Proving the ground-state spin of a tetrahedron of two-orbital ions with five electrons as Hund's coupling varies

The cluster has eight orbitals and five electrons, with model parameters in eV:
- ions A, B, C and D: orbitals a and b at ε = 0, with b raised by 0.5; U = 5, J = 0.8
Each atom has Σ εᵢnᵢ + U Σ nᵢ↑nᵢ↓, plus Kanamori's (U − 5J/2)nᵢnⱼ − 2J Sᵢ·Sⱼ + J(c†ᵢ↑c†ᵢ↓cⱼ↓cⱼ↑ + h.c.) for each pair of its orbitals. The hopping −t Σσ (c†ᵢσ cⱼσ + h.c.) has t = 0.2 for A(a)–B(a), B(a)–C(a), C(a)–D(a), A(a)–D(a), A(a)–C(a) and B(a)–D(a); t = 0.05 for A(b)–B(b), B(b)–C(b), C(b)–D(b), A(b)–D(b), A(b)–C(b) and B(b)–D(b).

Let H(λ) be this Hamiltonian with J multiplied by λ. E(S) is the finite model's lowest energy with five electrons and total spin S. Which spin is lowest at each point of 0.2 ≤ λ ≤ 0.6?

Lower bounds are rounded down, intervals where the spin is proved are rounded inwards, and those that contain a crossing outwards. Percentages come from the printed intervals.

Values on a grid prove nothing in between, but each E is a minimum of functions linear in λ, and so is concave. It therefore lies above the chord through any two lower bounds, between their points, and below the straight line ⟨H(λ)⟩ of any one trial state, whose slope is that state's energy of the J terms per unit λ. The lower bounds below come from verified Cholesky factorizations (the numbers of multiplets are 1008 for S = 1/2 and 504 for S = 3/2; 1.8 s in all), and the lines from the lowest state at each point, rounded upwards.

λ | E(1/2) ≥ | line above E(1/2) | E(3/2) ≥ | line above E(3/2) | other spins ≥
0.2 | 4.5591 | 4.5962 − 0.1851λ | 4.3839 | 4.4158 − 0.1592λ | 4.8699
0.35 | 4.3643 | 5.0112 − 1.8479λ | 4.3516 | 4.446 − 0.2692λ | 4.5099
0.365 | 4.3363 | 5.0226 − 1.8798λ | 4.3475 | 4.4497 − 0.2796λ | 4.4739
0.4 | 4.2643 | 5.122 − 2.1439λ | 4.2889 | 5.1275 − 2.0962λ | 4.3899
0.5 | 4.0455 | 5.1583 − 2.2252λ | 4.0713 | 5.19 − 2.2373λ | 4.1499
0.6 | 3.8203 | 5.1855 − 2.2751λ | 3.8439 | 5.2256 − 2.3026λ | 3.9099

The lines above E(3/2) from λ = 0.2 and 0.35 meet at λ ≈ 0.2745, at a height of 4.3721. The nearest rival chord, under E(1/2), is at 4.4623 there and clears both ends too, so S = 3/2 on that whole interval. Between λ = 0.35 and 0.365, the chord under E(1/2) minus the line 4.446 − 0.2692λ above E(3/2) goes from 0.01252 to −0.011442, which gives S = 3/2 from 0.35 up to 0.357. Between λ = 0.365 and 0.35, the chord under E(3/2) minus the line 5.0226 − 1.8798λ above E(1/2) goes from 0.011027 to −0.01307, which gives S = 1/2 from 0.365 down to 0.35814. The points were chosen one at a time, each near the middle of a long stretch that was still open. Using every interval's chords and the lines from its two ends, they decide this much:

point added | proved | share of the range left open
0.2 and 0.6 | S = 3/2 on (0.2, 0.303); S = 1/2 on (0.575, 0.6) | 68%
0.5 | S = 3/2 on (0.2, 0.312); S = 1/2 on (0.479, 0.6) | 42%
0.4 | S = 3/2 on (0.2, 0.333); S = 1/2 on (0.386, 0.6) | 13%
0.35 | S = 3/2 on (0.2, 0.357); S = 1/2 on (0.372, 0.6) | 3.8%
0.365 | S = 3/2 on (0.2, 0.35785); S = 1/2 on (0.35814, 0.6) | 0.073%

The quartet and the doublet cross somewhere in 0.35785 ≤ λ ≤ 0.35814. At λ = 0.365 their lines' slopes are −0.2796 and −1.8798, so raising λ favours the doublet.